Nucleation of superconductivity in a film in a reversing magnetic field

The linearized Ginzburg–Landau operator H = −∂²/∂x² + (−i∂/∂y − A(x))² + V(x) acts in the continuum strip, with ∂ψ/∂x = 0 at x = 0 and ∂ψ/∂x = 0 at x = 2.5. The field B = A′ is 0.5 for 0 < x < 2 and −2 for 2 < x < 2.5, and A(0) = 0. V is 0.5 for 0 < x < 2, and otherwise 0. Enclose E, the bottom of the spectrum.

Bounds are rounded outwards (lower ones down, upper ones up), and the least values of G and the parabolas' minima are rounded down. Gaps come from the printed numbers.

Here A = ½x and −2x + 5 in turn. For ψ = e^(iky)f(x), the potential for f is (A − k)² + V, with lowest level E(k).

From above, take f = 1 on 0 < x < 2.5. It has ∫f′² = 0.
x | ∫f² | ∫Af² | ∫A²f²
0 to 2 | 2 | 1 | 2/3
2 to 2.5 | 1/2 | 1/4 | 1/6
The best k is ⟨A⟩ ≈ 0.5000, with energy 0 + 0.3333 − 0.2500 + 0.4000 (the last from V), so E ≤ 0.484.

At k = 0.5, for any continuous F, expanding ∫(f′ + Ff)² ≥ 0 bounds E(k) by the least of G = F′ − F² + (A − 0.5)² + V.
x | F | G | least
0 to 0.25 | −0.2x | 0.55 − 0.5x + 0.21x² | 0.438
0.25 to 0.5 | −0.02 − 0.12x | 0.6296 − 0.5048x + 0.2356x² | 0.436
0.5 to 0.75 | −0.04 − 0.08x | 0.6684 − 0.5064x + 0.2436x² | 0.425
0.75 to 1 | −0.07 − 0.04x | 0.7051 − 0.5056x + 0.2484x² | 0.447
1 to 1.25 | −0.07 − 0.04x | 0.7051 − 0.5056x + 0.2484x² | 0.447
1.25 to 1.5 | −0.02 − 0.08x | 0.6696 − 0.5032x + 0.2436x² | 0.421
1.5 to 1.75 | 0.04 − 0.12x | 0.6284 − 0.4904x + 0.2356x² | 0.422
1.75 to 2 | 0.18 − 0.2x | 0.5176 − 0.428x + 0.21x² | 0.411
2 to 2.25 | −1.1 + 0.44x | 19.48 − 17.032x + 3.8064x² | 0.427
2.25 to 2.5 | −1.1 + 0.44x | 19.48 − 17.032x + 3.8064x² | 0.427
The boundary terms have the right sign, as F(0) = 0 ≥ 0 and F(2.5) = 0 ≤ 0, so E(0.5) ≥ 0.411, against an uncertified estimate of 0.470.

A ranges from 0 to 1, and beyond those k the potential only rises. In between, E(k) − k² is a minimum of functions linear in k, so it's concave and lies above its chords. Fine step potentials bound E(k) at each node:
k | E(k) ≥ | parabola below E back to the last node (rounded) | its minimum
0 | 0.719 | – | –
0.5 | 0.470 | k² − 0.9980k + 0.7190 | 0.469 at 0.50
1 | 0.674 | k² − 1.0920k + 0.7660 | 0.467 at 0.55
The weakest stretch, 0.5 to 1, gives E ≥ 0.467.

Finite elements at k = 0.527 give E ≤ 0.469832. Adding nodes where the bound is weakest, with each E(k) bounded to five places:
nodes | weakest k | lower | gap/max abs(B) | seconds
2 | 0.52 | 0.446 | 0.012 | 0.06
4 | 0.53 | 0.46961 | 1.1e-4 | 0.09
5 | 0.53 | 0.469792 | 2.0e-5 | 0.1
With 5 nodes, the parabolas stay above the unrounded upper bound outside [0.5, 0.6], so any minimizing k lies there.

At k = 0.527, ⟨x⟩ ≈ 1.38, ⟨(A − k)²⟩ ≈ 0.0837 and E″ ≈ 1.8, and the regions hold 0.7422 and 0.2578 of the state (uncertified).